Intermediate Hamiltonians for a harmonic trap with a Gaussian dimple

In the continuum in three dimensions, H = −½∇² + V(r) (ħ = 1, unit mass), with V(r) = r²/2 − 5e^(−8r²). Bound the lowest level E with ℓ = 0 and with ℓ = 1, by splitting off a solvable harmonic Hamiltonian H₀ and projecting the rest on N functions. Errors, in brackets, are relative to the kinetic energy.

Bounds are rounded outwards (lower ones down, upper ones up). Errors come from the printed numbers.

Write H = H₀ + W with W > 0. By Cauchy–Schwarz, W ≥ Σ|i⟩(B⁻¹)ᵢⱼ⟨j| for any N functions, where Bᵢⱼ = ⟨i|1/W|j⟩. Bazley takes H₀'s lowest eigenstates, so the levels are bounded below by those of an N×N matrix, but capped at the first level of H₀ that is left out. Ritz's upper bound uses ⟨i|W|j⟩ in place of B⁻¹. Integrals and eigenvalues are enclosed in interval arithmetic, and errors are measured from the middle of a validated node count's interval. The tables give that matrix's lowest eigenvalue, the cap, and the resulting bounds.

For ℓ = 0, 1.2471 < E < 1.2472, with a kinetic energy near 0.988, and the next level is between 3.2359 and 3.2360, with a kinetic energy near 1.92. The base potential 0.5r² − 5.25 leaves W = 5.25 − 5e^(−8r²). H₀'s levels begin −3.75, −7/4 and 1/4, and its first two reduced radial functions are r e^(−r²/2) and (1 − 2r²/3)r e^(−r²/2). In the first, ⟨1/W⟩ ≈ 0.204750, whose inverse 4.88400 replaces ⟨W⟩ = 547/108 ≈ 5.06481. For N = 2, with normalized functions, B ≈ [[0.204750, 0.0162411], [0.0162411, 0.209085]] and B⁻¹ ≈ [[4.91428, −0.381727], [−0.381727, 4.81240]].
N | matrix's lowest | cap | lower | Ritz | lower, next level
1 | 1.1340 | −7/4 | −1.75 (303%) | 1.315 (6.9%) | −1.75 (260%)
2 | 1.0904 | 1/4 | 0.250 (101%) | 1.295 (4.8%) | 0.25 (156%)
3 | 1.0821 | 9/4 | 1.082 (17%) | 1.282 (3.5%) | 2.25 (51%)
4 | 1.0901 | 4.25 | 1.090 (16%) | 1.274 (2.7%) | 3.09 (7.6%)
6 | 1.1231 | 8.25 | 1.123 (13%) | 1.263 (1.6%) | 3.11 (6.6%)
The cap sets the lower bound on E at N = 1 and 2.

Lowering the base to 0.5r² − 8.2 makes W more nearly constant, but lowers the caps. In its lowest state, ⟨1/W⟩ ≈ 0.125738, whose inverse 7.95305 replaces ⟨W⟩ = 1082/135 ≈ 8.01481. For N = 2, with normalized functions, B ≈ [[0.1257379, 0.004200217], [0.004200217, 0.1266514]] and B⁻¹ ≈ [[7.96187, −0.264044], [−0.264044, 7.90445]].
N | matrix's lowest | cap | lower | Ritz | lower, next level
1 | 1.25305 | −4.7 | −4.70 (602%) | 1.315 (6.9%) | −4.70 (413%)
2 | 1.2266 | −2.7 | −2.70 (400%) | 1.295 (4.8%) | −2.70 (309%)
3 | 1.2158 | −0.7 | −0.70 (197%) | 1.282 (3.5%) | −0.70 (205%)
4 | 1.2122 | 1.3 | 1.212 (3.6%) | 1.274 (2.7%) | 1.30 (101%)
6 | 1.2144 | 5.3 | 1.214 (3.4%) | 1.263 (1.6%) | 3.203 (1.7%)
The cap sets the lower bound on E at N = 1, 2 and 3.
The lowered base gives the better lower bound on E at N = 4 and 6.

For ℓ = 1, 2.477217 < E < 2.477218, with a kinetic energy near 1.28, and the next level is between 4.45449 and 4.45450, with a kinetic energy near 2.30. With the base 0.5r² − 5.25, H₀'s levels begin −2.75, −3/4 and 5/4, and its first two reduced radial functions are r²e^(−r²/2) and (1 − 2r²/5)r²e^(−r²/2). In the first, ⟨1/W⟩ ≈ 0.1914896, whose inverse 5.22222 replaces ⟨W⟩ = 5083/972 ≈ 5.22942. For N = 2, with normalized functions, B ≈ [[0.19148957, 0.0014518663], [0.0014518663, 0.19256840]] and B⁻¹ ≈ [[5.22252, −0.0393751], [−0.0393751, 5.19326]].
N | matrix's lowest | cap | lower | Ritz | lower, next level
1 | 2.47222 | −3/4 | −0.75 (252%) | 2.4795 (0.18%) | −0.75 (226%)
2 | 2.47173 | 5/4 | 1.25 (96%) | 2.4791 (0.15%) | 1.25 (139%)
3 | 2.47159 | 3.25 | 2.4715 (0.45%) | 2.4787 (0.12%) | 3.25 (52%)
4 | 2.47166 | 5.25 | 2.4716 (0.44%) | 2.4785 (0.10%) | 4.442 (0.54%)
6 | 2.472199 | 9.25 | 2.4721 (0.40%) | 2.47808 (0.067%) | 4.442 (0.54%)
The cap sets the lower bound on E at N = 1 and 2.

Lowering the base to 0.5r² − 8.2 makes W more nearly constant, but lowers the caps. In its lowest state, ⟨1/W⟩ ≈ 0.1223084, whose inverse 8.17605 replaces ⟨W⟩ = 9938/1215 ≈ 8.17942. For N = 2, with normalized functions, B ≈ [[0.1223084, 0.0005067642], [0.0005067642, 0.1226745]] and B⁻¹ ≈ [[8.17619, −0.0337756], [−0.0337756, 8.15179]].
N | matrix's lowest | cap | lower | Ritz | lower, next level
1 | 2.47605 | −3.7 | −3.70 (483%) | 2.4795 (0.18%) | −3.70 (355%)
2 | 2.47561 | −1.7 | −1.70 (326%) | 2.4791 (0.15%) | −1.70 (268%)
3 | 2.47540 | 0.3 | 0.30 (170%) | 2.4787 (0.12%) | 0.30 (181%)
4 | 2.47531 | 2.3 | 2.30 (14%) | 2.4785 (0.10%) | 2.30 (94%)
6 | 2.47535 | 6.3 | 2.4753 (0.15%) | 2.47808 (0.067%) | 4.4504 (0.18%)
The cap sets the lower bound on E at N = 1, 2, 3 and 4.
The lowered base gives the better lower bound on E at N = 6.